Relaxation rate of a facilitated spin chain with a softened constraint

In equilibrium the sites of an infinite chain independently hold 0 or 1, with probabilities 1/4 and 3/4. Site i is redrawn at rate 1 if at least one of the sets {i − 2, i + 1, i + 2} and {i − 1, i + 1, i + 2} holds only 1's, and at rate 1/10 otherwise. Bound the generator's gap Δ.

All bounds are rounded outwards (lower ones down, upper ones up). The percentage width comes from the printed bounds, as does the percentage after “at least”, which is rounded down.

Minus the generator is H = Σhᵢ, where hᵢ = g(1 − average over site i), and the rate g depends on the context, which is written with a dot for that site. Comparison with independent sites gives Δ ≥ 1/10.

On 2 free sites (in parentheses) between fixed ones, the nonzero blocks of H are
00(00,01,10,11)00 (and 8 more with this spectrum): [[6,−3,−3,0], [−1,4,0,−3], [−1,0,4,−3], [0,−1,−1,2]]/40, eigenvalues 0, 1/10 (×2), 1/5
00(00,01,10,11)11 (and 3 more with this spectrum): [[6,−3,−3,0], [−1,4,0,−3], [−1,0,31,−30], [0,−1,−10,11]]/40, characteristic polynomial x(10x − 1)(400x² − 480x + 71), eigenvalues 0, 1/10, (12 − √73)/20, (12 + √73)/20
01(00,01,10,11)11 (and 1 more with this spectrum): [[33,−30,−3,0], [−10,40,0,−30], [−1,0,31,−30], [0,−10,−10,20]]/40, characteristic polynomial x(x − 1)(40x² − 84x + 35), eigenvalues 0, (21 − √91)/20, 1, (21 + √91)/20
10(00,01,10,11)11: [[6,−3,−3,0], [−1,31,0,−30], [−1,0,31,−30], [0,−10,−10,20]]/40, characteristic polynomial x(40x − 31)(40x² − 57x + 8), eigenvalues 0, (57 − √1969)/80, 31/40, (57 + √1969)/80

On 3 free sites, the slowest blocks of H are
00(000,001,010,011,100,101,110,111)00 (and 1 more with this spectrum): [[9,−3,−3,0,−3,0,0,0], [−1,7,0,−3,0,−3,0,0], [−1,0,7,−3,0,0,−3,0], [0,−1,−1,5,0,0,0,−3], [−1,0,0,0,7,−3,−3,0], [0,−1,0,0,−1,5,0,−3], [0,0,−1,0,−1,0,5,−3], [0,0,0,−1,0,−1,−1,3]]/40, eigenvalues 0, 1/10 (×3), 1/5 (×3), 3/10
00(000,001,010,011,100,101,110,111)10 (and 6 more with this spectrum): [[9,−3,−3,0,−3,0,0,0], [−1,7,0,−3,0,−3,0,0], [−1,0,7,−3,0,0,−3,0], [0,−1,−1,5,0,0,0,−3], [−1,0,0,0,7,−3,−3,0], [0,−1,0,0,−1,32,0,−30], [0,0,−1,0,−1,0,5,−3], [0,0,0,−1,0,−10,−1,12]]/40, characteristic polynomial x(10x − 1)²(5x − 1)²(8000x³ − 12000x² + 4120x − 381), eigenvalues 0, 1/10 (×2), 0.156, 1/5 (×2), 0.290, …

A short certificate, checked exactly, is M = 0.4{h₁,h₂} + 0.6{h₂,h₃} + {h₁,h₃} + ΣᵢΣ_P aᵢ(P) g(P) Pᵢ ≥ 0, where h = Σg(P) P, with one projector P for each context:
context | g | a₁, a₂, a₃ | g − Σa
00·00, 01·00, 11·00 | 1/10 | 0, 0, 0.01 | 0.09
00·01, 00·11 | 1/10 | 0, 0.05, −0.04 | 0.09
00·10 | 1/10 | 0.05, 0, −0.04 | 0.09
01·01 | 1/10 | −0.08, 0.1, −0.01 | 0.09
01·10 | 1/10 | 0, 0.03, −0.02 | 0.09
01·11 | 1 | 0.45, 0.17, 0.29 | 0.09
10·00 | 1/10 | 0.05, −0.05, 0.01 | 0.09
10·01, 10·10 | 1/10 | −0.05, 0.05, 0.01 | 0.09
10·11 | 1 | 0.45, 0.15, 0.31 | 0.09
11·01 | 1/10 | −0.08, 0.08, 0.01 | 0.09
11·10 | 1/10 | −0.05, 0.04, 0.02 | 0.09
11·11 | 1 | 0.46, 0.17, 0.28 | 0.09
The anticommutators have total weight 1 at each distance up to 2, as in H², and farther terms commute and have products ≥ 0. So the translates of M add up to at most H² − 0.09H, and Δ ≥ 0.09.

Upper bounds. A test function Σₓe^(ikx)uₓ gives Δ ≤ f/S, its Dirichlet form over its variance, per site. Below, [w] is 1 where the string w occurs and 0 elsewhere. For u = [000] at k = 0, f sums probability × rate × |change|² over one direction of each move that contributes: 00(1→0)00 3/1024 × 1/40 × 9; 00(1→0)01 9/1024 × 1/40 × 4; 00(1→0)1 9/256 × 1/40 × 1; 10(1→0)00 9/1024 × 1/40 × 4; 10(1→0)01 27/1024 × 1/40 × 1; 1(1→0)00 9/256 × 1/40 × 1. S is the Fourier sum of the covariances at all distances, and both come from unrounded values. The best few distinct bounds from each length of string, with k the best multiple of π/2 or π/3 for each u:
u | mean | covariance at distance 0, 1, … | k | S | f | Δ ≤
[0] | 1/4 | 3/16 | 0 | 3/16 | 0.1077 | 0.575
[00] | 1/16 | 15/256, 3/256 | 0 | 21/256 | 0.0295 | 0.360
[10] | 3/16 | 39/256, −9/256 | π | 57/256 | 993/10240 | 331/760
[000] | 1/64 | 63/4096, 15/4096, 3/4096 | 0 | 99/4096 | 99/20480 | 1/5
[010] | 3/64 | 183/4096, −9/4096, 27/4096 | π | 255/4096 | 1119/40960 | 373/850
[0001] | 3/256 | 759/65536, −9/65536, −9/65536, −9/65536 | 0 | 705/65536 | 0.00235 | 0.219
[11000] | 9/1024 | 0.00871, −0.0000772, −0.0000772, −0.0000772, … | π/3 | 0.00894 | 0.00226 | 0.253
[110001] | 27/4096 | 0.00655, −0.0000435, −0.0000435, −0.0000435, … | π/3 | 0.006693 | 0.001985 | 0.297
Optimizing u on 2, 3, 7, 9 sites (2, 4, 64, 256 parameters, 0.4 s) gives Δ ≤ 0.351, 0.1858, 0.18092, 0.18086 at k = 0.

Lower bounds. Let εₘ be the least nonzero level of m consecutive terms with the worst fixed boundary. Terms more than 2 apart commute, so their products are ≥ 0, and ‖h‖ ≤ 1. Squaring the block and adding its translates, as Knabe did, then gives Δ ≥ (mεₘ − 2²)/(m − 2), which no length below makes positive. More flexibly, a semidefinite program makes Σᵢⱼhᵢhⱼ/(m − |i − j|) − γΣhᵢ/m + Y⊗1 − 1⊗Y ≥ 0 on the block, where Y acts on the excited states of m − 1 terms, within each class of strings that they connect. Over all translates Y cancels and only distant products are missing, so H² ≥ γH and Δ ≥ γ.
m | largest matrix | εₘ ≥ | that boundary | unknowns in Y | γ | seconds
3 | 8 | 1/10 | 00…00 | 96 | 0.115 | 0.07
4 | 16 | 1/10 | 00…00 | 448 | 0.1735 | 0.1
5 | 32 | 1/10 | 00…00 | 1920 | 0.17987 | 2
6 | 64 | 1/10 | 00…00 | 7936 | 0.18057 | 90
7 | 128 | 0.099999 | 00…00 | – | not run | 0.2
8 | 256 | 0.099999 | 00…00 | – | not run | 0.6

What mattered at m = 5. Each version of that inequality is limited by a worst block state (uncertified), whose products at distance 0, 1, … add up to about the best γ, in units of its energy. With Y = 0 it has 17, ≈0, ≈0, 33, 50% of its energy on successive terms (averaged over degenerate states), whereas Y forces equal shares.
version | % of its energy in the leading contexts | products by distance | γ
Y = 0 | 11·10: 24, 11·00: 14, 00·11: 9, 11·01: 9, the rest: 44 | 0.1000, ≈0, ≈0, ≈0, ≈0 | 0.0999
no products beyond distance 2 | 01·11: 11, 01·00: 10, 01·10: 8, 11·00: 8, the rest: 63 | 0.267, −0.029, −0.079 | 0.159
full | 10·01: 15, 00·11: 13, 00·01: 12, 10·00: 12, the rest: 48 | 0.179, 0.016, −0.021, 0.005, 0.003 | 0.17987

So 0.18057 ≤ Δ ≤ 0.18086, a width of 0.16% of the upper bound. The level ε₈ ≤ 0.100001, with 17, ≈0, ≈0, ≈0, ≈0, ≈0, 33, 50% of its energy on successive terms (averaged over its degenerate states), lies at least 44% below Δ: the ends put it inside the bulk gap.